Certifying the spin gap of a square pyramid in the Hubbard model

The five sites have one orbital each, and the eight bonds are 1–2–3–4–5, 1–4, 1–5, 2–5 and 3–5. The Hamiltonian is H = −t Σ hᵢⱼ + U Σ nᵢ↑nᵢ↓, where hᵢⱼ = Σσ (c†ᵢσ cⱼσ + h.c.) hops along a bond. Here t = 1 and U = 4, so energies are in units of t.

For four electrons in this finite lattice model, E(S) is the lowest energy with total spin S. Which spin lies lowest, and by how much?

Bounds are rounded outwards (lower ones down, upper ones up, after a tiny safety margin that can shift even round values). Gaps and percentages come from the rounded numbers.

The one-electron levels are −3.236, 0 (twice), 1.236 and 2, so four free electrons leave an open shell, with two in the two orbitals at 0. That level is spanned by |1⟩ − |3⟩ and |2⟩ − |4⟩, which share no site.

S | multiplets | free electrons | E(S) ≤ (numerical eigenvector)
0 | 50 | −6.47 | −4.927
1 | 45 | −6.47 | −4.823
2 | 5 | −2.00 | −1.999

The trial states suggest Δ = E(1) − E(0) ≈ 0.104, but a positive lower bound on Δ needs a lower bound on E(1) above −4.927. We minimize ⟨H⟩ over moments for which ⟨A†B⟩ is a positive semidefinite matrix, and verify the dual solution in interval arithmetic. The sector enters as ⟨A†Z⟩ = 0 for Z = Σnᵢ − 4 and the total Sᶻ − S and S⁺, which annihilate a multiplet's top state. Operators that lead to an impossible sector are set to annihilate the state. Moments are averaged over the eight permutations of the sites that preserve H. Rung 0 draws A and B from 1, cᵢσ, nᵢ, nᵢ↑nᵢ↓, cᵢ↑cᵢ↓ and the spins Sᵢ, and each later rung adds a family, all together with adjoints, spin-rotated images and i ↔ j.

rung | added | moments | seconds | E(0) ≥ | E(1) ≥ | Δ ≥ | Δ ≤
0 | – | 23 and 39 | 0.06 | −6.473 | −6.473 | −1.546 | 1.650
1 | nᵢ↓cᵢ↑ on the 5 sites | 30 and 53 | 0.06 | −5.519 | −4.966 | −0.039 | 0.696
2 | Sᶻᵢcⱼ↑ + S⁻ᵢcⱼ↓ on the 8 bonds | 59 and 117 | 0.1 | −4.993 | −4.857 | 0.070 | 0.170
3 | Sᶻᵢcₖ↑ + S⁻ᵢcₖ↓ on the 2 pairs i, k two bonds apart | 66 and 137 | 0.1 | −4.961 | −4.841 | 0.086 | 0.138
4 | nᵢcⱼ↑ on the 8 bonds | 99 and 209 | 0.3 | −4.940 | −4.825 | 0.102 | 0.117
5 | c†c and cc on all 10 pairs (the D, Q and G conditions) | 111 and 237 | 0.4 | −4.930 | −4.824 | 0.103 | 0.107
6 | c†ⱼ↓cᵢ↑cᵢ↓ on the 8 bonds | 147 and 312 | 0.8 | −4.928 | −4.824 | 0.103 | 0.105

Rung 2 is the first to prove Δ > 0, and the last bracket is 1.9% as wide as the expected gap. For the other spins, a certified diagonalization gives E(2) ≥ −2.001. So the ground state is a singlet, and these bounds put every other spin at least 0.103 higher. Here the sectors are small enough for verified Cholesky factorizations of H − E. With the numerical eigenvectors they give −4.9274 ≤ E(0) ≤ −4.9273 and −4.8238 ≤ E(1) ≤ −4.8237, so 0.1035 ≤ Δ ≤ 0.1037. The differences of each rung's two lower bounds, 0.553, 0.136, 0.120, 0.115, 0.106 and 0.104 from rung 1 on, are only estimates. At rung 6, a rotation-invariant mixture with only ⟨S²⟩ ≥ 2 has 147 moments and gives E(1) ≥ −4.830, a loss of 0.006. Keeping Sᶻ = 1 but dropping the condition on S⁺ gives −4.824, with no loss at these digits.

Some uncertified moments at rung 6, beside the symmetry-averaged trial states', are:

moment | S = 0, optimum | S = 0, trial | S = 1, optimum | S = 1, trial
⟨Sᶻ₁⟩ | 0.000 | 0.000 | 0.269 | 0.269
⟨Sᶻ₅⟩ | 0.000 | 0.000 | −0.076 | −0.076
⟨h₁₂⟩ | 0.624 | 0.624 | 0.626 | 0.626
⟨h₁₅⟩ | 0.864 | 0.864 | 0.855 | 0.855
electrons per orbital at −3.236 | 1.897 | 1.897 | 1.885 | 1.885
electrons per orbital at 0.000 | 1.000 | 1.000 | 1.000 | 1.000
electrons per orbital at 1.236 | 0.023 | 0.023 | 0.065 | 0.065
electrons per orbital at 2.000 | 0.080 | 0.080 | 0.050 | 0.050

For other values of U the first rungs give these lower bounds on Δ.

U | E(0) ≤ | E(1) ≤ | difference | rung 1 | rung 2 | rung 3 | rung 4 | rung 5 | rung 6
−8 | −18.376 | −12.817 | 5.559 | 5.356 | 5.427 | 5.491 | 5.543 | 5.558 | 5.558
−2 | −8.882 | −7.763 | 1.119 | 1.085 | 1.104 | 1.114 | 1.118 | 1.118 | 1.118
1 | −5.961 | −5.944 | 0.017 | 0.005 | 0.014 | 0.016 | 0.016 | 0.016 | 0.016
2 | −5.547 | −5.497 | 0.050 | 0.003 | 0.039 | 0.046 | 0.049 | 0.049 | 0.049
8 | −4.184 | −4.061 | 0.123 | −0.150 | 0.040 | 0.072 | 0.118 | 0.122 | 0.122
16 | −3.526 | −3.458 | 0.068 | −0.298 | −0.055 | −0.005 | 0.061 | 0.067 | 0.067